A particle on a graph of eight sites and nine bonds with one lead

A particle hops with amplitude −1 along the bonds 1–2, 2–3, 2–4, 2–5, 3–4, 5–6, 5–7, 5–8, 7–8, and along semi-infinite chains: one at site 7. The graph's sites have energies ε, and the chains' sites 0. Is the bottom of the spectrum, E₀, a bound state below the band edge −2?
  (a) ε = (2, 0, 0, 2, 0, 0, 3, 2)
  (b) ε = (1, 1, 1, 0, 0, 0, 0, 0)
  (c) ε = (0, 0, 0, 0, 0, 0, 0, 0)
  (d) ε = (2, 2, 0, 1, 0, 0, 0, 2)

Bounds are rounded outwards (lower ones down, upper ones up). Percentages come from the rounded numbers as printed.

(a) No hopping is positive, so for any positive ψ, H minus the ratios Hψ/ψ is a sum of squares. The least ratio is therefore a lower bound, even if ψ is not normalizable. Let ψ change by a factor x with each step out along a chain, where the ratio is then −x − 1/x. With x = 2/3 and ψ = (7, 28, 18, 11, 26, 12, 8, 9), Hψ on the graph is
  14 − 28 = −14, −7 − 18 − 11 − 26 = −62, −28 − 11 = −39, 22 − 28 − 18 = −24, −28 − 12 − 8 − 9 = −57, −26, 24 − 26 − 9 − 16/3 = −49/3, 18 − 26 − 8 = −16
The least ratio is −31/14 there and −13/6 outside, so E₀ ≥ −31/14 ≥ −2.2143.

For an upper bound, take x = 2/3 and ψ = (2, 8, 5, 3, 7, 3, 2, 2). A chain at site i has the amplitudes ψᵢx, ψᵢx², …, which add ψᵢ²x²/(1 − x²) to the squared norm and −2ψᵢ²x/(1 − x²) to the energy. Over the chains Σψᵢ² = 4, so ⟨H⟩ = [−2(16 + 40 + 24 + 56 + 15 + 21 + 14 + 14 + 4) + 8 + 18 + 12 + 8 − 4·(12/5)]/[168 + 4·(4/5)] = −929/428 ≤ −2.1705. As that is below −2, the particle binds.

Hence −2.2143 ≤ E₀ ≤ −2.1705, a gap of 26% of the trial state's binding energy (2.1705 − 2 = 0.1705). Numerically (uncertified) E₀ ≈ −2.1727, so the lower bound has 95% of the slack.

(b) With x = 1/2 and ψ = (4, 13, 6, 8, 28, 12, 25, 21), Hψ is
  4 − 13 = −9, 13 − 4 − 6 − 8 − 28 = −33, 6 − 13 − 8 = −15, −13 − 6 = −19, −13 − 12 − 25 − 21 = −71, −28, −28 − 21 − 25/2 = −123/2, −28 − 25 = −53
The least ratio is −33/13 there and −5/2 outside, so E₀ ≥ −33/13 ≥ −2.5385.

For an upper bound, take x = 1/2 and ψ = (1, 4, 2, 2, 8, 3, 7, 6). Over the chains Σψᵢ² = 49, so ⟨H⟩ = [−2(4 + 8 + 8 + 32 + 4 + 24 + 56 + 48 + 42) + 1 + 16 + 4 − 49·(4/3)]/[183 + 49·(1/3)] = −1489/598 ≤ −2.4899. As that is below −2, the particle binds.

Hence −2.5385 ≤ E₀ ≤ −2.4899, a gap of 9.9% of the trial state's binding energy (2.4899 − 2 = 0.4899). Numerically E₀ ≈ −2.4946, so the lower bound has 90% of the slack.

(c) With x = 4/9 and ψ = (10, 25, 15, 15, 27, 10, 20, 18), Hψ is
  −25, −10 − 15 − 15 − 27 = −67, −25 − 15 = −40, −25 − 15 = −40, −25 − 10 − 20 − 18 = −73, −27, −27 − 18 − 80/9 = −485/9, −27 − 20 = −47
The least ratio is −73/27 there and −97/36 outside, so E₀ ≥ −73/27 ≥ −2.7038.

For an upper bound, take x = 4/9 and ψ = (3, 7, 4, 4, 8, 3, 6, 5). Over the chains Σψᵢ² = 36, so ⟨H⟩ = [−2(21 + 28 + 28 + 56 + 16 + 24 + 48 + 40 + 30) − 36·(72/65)]/[224 + 36·(16/65)] ≤ −2.6705. As that is below −2, the particle binds.

Hence −2.7038 ≤ E₀ ≤ −2.6705, a gap of 5.0% of the trial state's binding energy (2.6705 − 2 = 0.6705). Numerically E₀ ≈ −2.6737, so the lower bound has 90% of the slack.

(d) With x = 5/8 and ψ = (3, 9, 7, 5, 22, 10, 20, 10), Hψ is
  6 − 9 = −3, 18 − 3 − 7 − 5 − 22 = −19, −9 − 5 = −14, 5 − 9 − 7 = −11, −9 − 10 − 20 − 10 = −49, −22, −22 − 10 − 25/2 = −89/2, 20 − 22 − 20 = −22
The least ratio is −49/22 there and −89/40 outside, so E₀ ≥ −49/22 ≥ −2.2273.

For an upper bound, take x = 2/3 and ψ = (1, 3, 2, 2, 9, 4, 8, 4). Over the chains Σψᵢ² = 64, so ⟨H⟩ = [−2(3 + 6 + 6 + 27 + 4 + 36 + 72 + 36 + 32) + 2 + 18 + 4 + 32 − 64·(12/5)]/[195 + 64·(4/5)] = −2708/1231 ≤ −2.1998. As that is below −2, the particle binds.

Hence −2.2273 ≤ E₀ ≤ −2.1998, a gap of 14% of the trial state's binding energy (2.1998 − 2 = 0.1998). Numerically E₀ ≈ −2.2061, so the lower bound has 77% of the slack.